Bounds on the spin states of a dimer of σ-bonded four-orbital ions with 12 electrons

The cluster has eight orbitals and 12 electrons, with model parameters in eV:
- ions A and B: orbitals σ, a, b and c at ε = 0; U = 3, J = 0.7
Each atom has Σ εᵢnᵢ + U Σ nᵢ↑nᵢ↓, plus Kanamori's (U − 5J/2)nᵢnⱼ − 2J Sᵢ·Sⱼ + J(c†ᵢ↑c†ᵢ↓cⱼ↓cⱼ↑ + h.c.) for each pair of its orbitals. The hopping −t Σσ (c†ᵢσ cⱼσ + h.c.) has t = 1.4 for A(σ)–B(σ).

E(S) is this finite model's lowest energy with total spin S, measured from 43.8 eV, the rounded minimum without hopping. Which spin is lowest, and how much of the Hilbert space does a proof need?

Bounds are rounded outwards (lower ones down, upper ones up, after a tiny safety margin that can shift even round values). Unless stated otherwise, differences and percentages come from the printed numbers, and those marked ≤ are rounded up.

Write n(s) for an atom with n electrons and spin s. The atomic multiplets used below are
- A and B: 5(3/2) at 13.2; 5(1/2) at 15.3 and 17.4; 6(1) at 21.9; 6(0) at 23.3; 7(1/2) at 31.5

Sort the states of spin S into classes by the multiplet on each atom, merging classes that differ by a symmetry of the bond pattern. If a state's parts have lengths xₖ, then ⟨H⟩ ≥ Σ fₖxₖ² − 2Σ τₖₗxₖxₗ, where fₖ is class k's atomic energy and τₖₗ, for l < k, is the norm of the hopping between two classes. So this comparison matrix's lowest eigenvalue bounds E(S) from below. H also conserves the parity of the electron count in each of {A(σ), B(σ)}, A(a), A(b), A(c), B(a), B(b) and B(c), so each parity sector can have its own matrix, and E(S) is at least the least of their bounds. Numerically a lowest state lies in (even, even, odd, even, even, even, odd) for S = 0, (even, odd, even, even, even, even, odd) for S = 1 and (odd, even, odd, even, even, odd, odd) for S = 2. There the matrix has four classes for S = 0, four classes for S = 1 and two classes for S = 2.

class | A B | f | τ to earlier rows, S = 0 | τ to earlier rows, S = 1 | τ to earlier rows, S = 2 | x² at the bound, S = 0 | true weight
1 | 6(1) 6(1) | 0 | – | – | – | 0.742 | 0.742
2 | 7(1/2) 5(3/2) | 0.9 | no such state | no such state | 1.40 to 1 | – | –
3 | 6(1) 6(0) | 1.4 | no such state | – | no such state | – | –
4 | 6(0) 6(0) | 2.8 | – | no such state | no such state | 0.026 | 0.026
5 | 7(1/2) 5(1/2) | 3 | 1.98 to 1, 1.14 to 4 | 1.62 to 1, 1.62 to 3 | no such state | 0.189 | 0.189
6 | 7(1/2) 5(1/2) | 5.1 | 1.40 to 1, 0.808 to 4 | 1.14 to 1, 1.14 to 3 | no such state | 0.043 | 0.043

With their entries unrounded, the matrices' lowest eigenvalues are at least −1.3383, −1.2115 and −1.0206. Next, keep all states below a cut in f. Alone they give an upper bound. Keeping their coupling to the rest, whose own block is replaced by floors from its comparison matrix, gives a lower bound. For S = 0 the cuts keep 36, 117 and 295 of 336 states. The last row is a verified diagonalization, and the others took 0.9 s in all.

method | E(0) | E(1) | E(2)
classes by charge alone | ≥ −1.790 | ≥ −2.578 | ≥ −1.177
classes by multiplet | ≥ −1.764 | ≥ −2.170 | ≥ −1.177
classes by multiplet and parity | ≥ −1.339 | ≥ −1.212 | ≥ −1.021
cut at 1 eV | [−1.339, 0.001] | [−1.212, −0.475] | [−1.021, −1.020]
cut at 3 eV | [−1.339, 0.001] | [−1.212, −0.683] | [−1.021, −1.020]
cut at 6 eV | [−1.339, −1.338] | [−1.212, −1.211] | [−1.021, −1.020]
all states | [−1.3383, −1.3382] | [−1.2115, −1.2114] | [−1.0206, −1.0205]

For S = 0 the multiplet bound in the sector shown is tight to 10⁻⁶ eV before rounding. The ground state is a singlet, and the triplet is 126.7 to 126.9 meV higher. Given its upper bound, the rows down to classes by multiplet and parity already exclude the other spins shown. Successive intervals from S = 0 are in the ratio 1 : 1.51, where a Heisenberg coupling gives 1 : 2 and pure double exchange gives equal ones.

With every hopping scaled, the bound by multiplet and parity and a numerical eigenvector give these brackets.

factor | E(0) | E(1) | E(2) | width/|E(0)|
0.25 | [−0.10370, −0.10369] | [−0.0747, −0.0723] | [−0.12009, −0.12008] | ≤0.01%
0.5 | [−0.39351, −0.39350] | [−0.3092, −0.3042] | [−0.38217, −0.38216] | ≤0.01%
1.5 | [−2.52018, −2.52017] | [−2.41275, −2.41274] | [−1.69768, −1.69767] | ≤0.01%
2 | [−3.79889, −3.79888] | [−3.71209, −3.71208] | [−2.38594, −2.38593] | ≤0.01%